Uncertainty principles compared for a three-term power-law potential in three dimensions

A particle in three dimensions has H = −∇² + V with V = r⁴/2 + 4r² + 1/r (ħ²/2m = 1). E₀ is its lowest energy. Find which inequalities for the kinetic energy T bound E₀, and how well.

Bounds are rounded outwards (lower ones down, upper ones up). Gaps and percentages come from the rounded numbers as printed.

The ground state has no node, so work among radial states. Here ∇²ψ = ψ″ + 2ψ′/r, with weight r².

The radial field r^q has divergence (q + 2)r^(q − 1), so Cauchy–Schwarz gives 4T⟨r^(2q)⟩ ≥ (q + 2)²⟨r^(q − 1)⟩². The power means ⟨r^k⟩^(1/k) grow with k.

Hardy, q = −1. T ≥ (1/4)⟨1/r²⟩, so H ≥ U = r⁴/2 + 4r² + 1/r + 1/(4r²), and
  r²(U − 23/6) = r⁶/2 + 4r⁴ − 23r²/6 + r + 1/4 = (r − 3/5)²(r⁴/2 + 125r³/243 + 475r²/108 + 275r/54 + 25/36) + 104r⁵/1215 + 317r⁴/8100 ≥ 0
gives E₀ ≥ 23/6 > 3.83.

Coulomb, q = 0. With s = 1/⟨1/r⟩, T ≥ 1/s², while ⟨r⁴⟩ ≥ s⁴, ⟨r²⟩ ≥ s² and ⟨1/r⟩ = 1/s. So ⟨H⟩ ≥ F = s⁴/2 + 4s² + 1/s + 1/s², and
  s²(F − 131/24) = s⁶/2 + 4s⁴ − 131s²/24 + s + 1 = (s − 3/4)²(s⁴/2 + 3s³/4 + 155s²/32 + 219s/32 + 589/384) + (281/512)(s − 1/2)² ≥ 0
gives E₀ ≥ 131/24 > 5.45.

Heisenberg, q = 1. With s = √⟨r²⟩, T ≥ 9/(4s²), while ⟨r⁴⟩ ≥ s⁴, ⟨r²⟩ = s² and ⟨1/r⟩ ≥ 1/s. So ⟨H⟩ ≥ F = s⁴/2 + 4s² + 1/s + 9/(4s²), and
  s²(F − 371/50) = s⁶/2 + 4s⁴ − 371s²/50 + s + 9/4 = s(s − 7/8)²(s³/2 + 7s²/8 + 659s/128 + 2135/256) + (662109/204800)(s − 5/6)² + 251s/81920 + 481/98304 ≥ 0
gives E₀ ≥ 371/50 = 7.42.

Upper bound. The mean energy of any trial state is at least E₀. The state ψ = e^(−a²r²/2) has ⟨rⁿ⁺²⟩/⟨rⁿ⟩ = (n + 3)/(2a²) and ⟨r⟩ = 2/(√π·a), and kinetic energy 3a²/2. So ⟨H⟩ = 3a²/2 + 15/(8a⁴) + 6/a² + 2a/√π, which has a minimum near a = 1.43, and a = 7/5 gives E₀ ≤ 147/50 + 9375/19208 + 150/49 + 14/(5√π) < 8.07.

So 7.42 ≤ E₀ ≤ 8.07, a gap of 13% of the zero-point energy (4.99). Numerically (uncertified) E₀ ≈ 8.020. On the same scale the lower bounds 3.83, 5.45 and 7.42 miss it by 84%, 52% and 12%, and the upper by 1.0%.